Gap of a frustration-free condensate with 2 modes

N bosons with annihilators a, b have the Hamiltonian H/N, where H = B₁†B₁ + 2B₂†B₂ and
B₁ = 2a² − ab
B₂ = 4a² − b²
Bound the least nonzero level Δ as N → ∞.

All bounds are rounded outwards (lower ones down, upper ones up). The percentage width comes from the printed bounds.

H is a sum of positive terms hᵢⱼ, one for each pair of particles. On monomials in the creation operators it acts by differentiation, and is an integer matrix. Two particles: H = [[72,−2,−16], [−4,1,0], [−16,0,4]] on a²,ab,b². So a pair term has norm at most 75.679.

Upper bounds. A condensate φ on which every B vanishes has zero energy. Move one boson to an eigenvector of the weighted sum of ∇B∇Bᵀ/|φ|². That state is an eigenstate of H/N up to an error of order 1/√N, so each nonzero eigenvalue x is at least Δ. For example, by amplitudes a:b,
1:2 has [[132,−66], [−66,33]]/5, x(x − 33) = 0, so Δ ≤ 33.

Lower bounds. H² sums products of pair terms that coincide (≥ 0), share one particle (T) or are disjoint (R ≥ 0). If T + tR ≥ κH for n particles and some fixed t, averaging over the n-subsets of N particles gives T + tR(n − 3)/(N − 3) ≥ κH(N − 2)/(n − 2). For large N the left side is at most H², so Δ ≥ κ/(n − 2). For n = 3, κ is the least generalized eigenvalue away from the zero mode. On the class of connected states on which H acts:
a³,a²b,ab²,b³: H = [[216,−4,−16,0], [−12,74,−4,−48], [−48,−4,6,0], [0,−16,0,12]], T = [[31128,−804,−2320,192], [−2412,842,100,−480], [−6960,100,530,0], [192,−160,0,96]], 11κ³ − 1724κ² + 20009κ − 24520 = 0, κ = 1.391
So Δ ≥ 1.39.
For n = 4, t = 1, κ is the least generalized eigenvalue away from the zero mode. On the class of connected states on which H acts:
a⁴,a³b,a²b²,ab³,b⁴: H = [[432,−6,−16,0,0], [−24,219,−8,−48,0], [−96,−12,80,−6,−96], [0,−48,−4,15,0], [0,0,−16,0,24]], T + R = [[155616,−3276,−6928,384,1536], [−13104,34134,−1296,−7536,768], [−41568,−1944,3836,252,−2688], [1536,−7536,168,1710,0], [1536,192,−448,0,480]], κ = 4.349
So Δ ≥ 2.17.

Lower bounds on Δ as n grows. Knabe's version uses only the n-particle gap ε and the pair term's norm, and the other columns are κ/(n − 2):
n | largest matrix | gap ε of H ≥ | Knabe (ε − 75.679)/(n − 2) | t = 0 | t = 1 | t = 100 | seconds
3 | 4 | 3.549 | none | 1.39 | 1.39 | 1.39 | 0.01
4 | 5 | 6.801 | none | 1.53 | 2.17 | 27.5 | 0.01
5 | 6 | 11.14 | none | 1.64 | 2.88 | 31.4 | 0.01
7 | 8 | 23.16 | none | 1.81 | 4.17 | 32.66 | 0.01
10 | 11 | 49.56 | none | 1.95 | 5.94 | 32.86 | 0.01
15 | 16 | 115.7 | 3.07 | 2.06 | 8.76 | 32.927 | 0.01
25 | 26 | 330.7 | 11.0 | 2.14 | 14.3 | 32.961 | 0.02

So 32.961 ≤ Δ ≤ 33, a width of 0.12% of the upper bound. A worst state (uncertified) at n = 25, t = 100 has mean composition 22:78%, against 20:80% for the best condensate above.